Random pinning in a harmonic square lattice with diagonals: the zero-point energy

Atoms of mass 1 on the infinite square lattice with diagonals (both diagonals of every square are bonds) have one displacement x each. A site has 4 side bonds and 4 diagonal bonds. A bond costs ½K(x_i − x_j)², with K = 2 (side) and 1 (diagonal), and each site has a tether x². Independently, with probability 1/4, each tether has its stiffness multiplied by 16.
Bound the quantum ground-state energy per atom, e, with ħ = 1.

Bounds and ranges, including those in percent, are rounded outwards (lower ends down, upper ends up). Gaps and other percentages come from the printed bounds.

Let ξ = 1 or 16 be the factor on a tether's stiffness, so that ξ_k = ⟨ξᵏ⟩ = 19/4, 259/4, 4099/4, 65539/4. With D the force-constant matrix in mass-weighted coordinates, e = ½ tr √D per atom. This is 1.838100 to 1.838101 if every ξ = 1, and 3.312060 to 3.312061 if every ξ = 16. It is jointly concave in the ξ's and, as a trace norm, jointly convex in their square roots. By Jensen's inequality, the uniform crystal with ξ = 19/4 gives e ≤ 2.304, and that with ξ = 49/16 = ⟨√ξ⟩² gives e ≥ 2.108. Raising one ξ lowers D^(−1/2), and with it the slope of e in any other, so e is also concave in the probability. Two pure domains thus give e ≥ 3/4 × 1.838100 + 1/4 × 3.312060 ≥ 2.206.

At most μ₀ = 1 mode per atom can have ω > 0. The moments μ_k = tr Dᵏ per atom are sums over closed walks on the atoms. Staying has the weight (12 + 2ξ)/m, and stepping along a bond −K/m. Using one tether j times brings a factor ξ_j:
μ₁ = 12 + 2ξ₁ = 43/2
μ₂ = 164 + 48ξ₁ + 4ξ₂ = 651
μ₃ = 2352 + 984ξ₁ + 144ξ₂ + 8ξ₃ = 24548
μ₄ = 34596 + 18816ξ₁ + 3776ξ₂ + 160ξ₁² + 384ξ₃ + 16ξ₄ = 1027738

Now 2e sums ω over the modes, and μ_k sums ω²ᵏ. By Hölder's inequality, e ≤ ½√(μ₀μ₁) ≤ 2.3185 and e ≥ ½√(μ₁³/μ₂) ≥ 1.9536. Polynomials that are nonnegative for ω ≥ 0 and have no odd power beyond ω, summed over the modes, do better:
(ω − 4)²(ω − 7)²(ω² + 22ω + 149) = ω⁶ − 158ω⁴ + 13605ω² − 74536ω + 116816 ≥ 0, so 149072e ≤ 116816μ₀ + 13605μ₁ − 158μ₂ + μ₃, or e ≤ 2.2205.
ω(ω − 4)²(ω − 7)²(149ω³ + 3278ω² + 25589ω + 74536) = 149ω⁸ − 20154ω⁶ + 987029ω⁴ − 25852400ω² + 58436224ω ≥ 0, so 116872448e ≥ 25852400μ₁ − 987029μ₂ + 20154μ₃ − 149μ₄, or e ≥ 2.1808.

Such polynomials with n double roots need the moments up to μ_2n, and the best roots are Gauss nodes. The moments are exact, from an expansion in the fluctuations of ξ with the listed number of terms.
n | μ_2n/μ_(2n−1) | terms | e ≥ | e ≤ | gap/upper bound | seconds from n − 1 to n
2 | 41.9 | 42 | 2.1881 | 2.2173 | 1.3% | 0.004
3 | 44.5 | 170 | 2.2028 | 2.2113 | 0.38% | 0.006
4 | 45.0 | 642 | 2.20882 | 2.21057 | 0.079% | 0.01
5 | 45.1 | 2330 | 2.20991 | 2.21039 | 0.022% | 0.03
6 | 45.3 | 8306 | 2.210220 | 2.210363 | 0.0065% | 0.08
8 | 45.5 | 100834 | 2.210338 | 2.210352 | 0.00063% | 1
9 | 45.6 | 346575 | 2.210348 | 2.210352 | 0.00018% | 4
In all, 2.210348 ≤ e ≤ 2.210352.

The random mixture lies 0.170% to 0.171% above two pure domains. At other probabilities, with n = 9:
probability | μ₁ | μ₂ | e ≥ | e ≤ | excess over domains
0.1 | 17 | 390 | 1.987412 | 1.987422 | 0.096% to 0.098%
0.5 | 29 | 1086 | 2.579658 | 2.579660 | 0.177% to 0.178%
0.75 | 36.5 | 1521 | 2.946749 | 2.946750 | 0.107% to 0.109%
0.9 | 41 | 1782 | 3.166128 | 3.166129 | 0.046% to 0.047%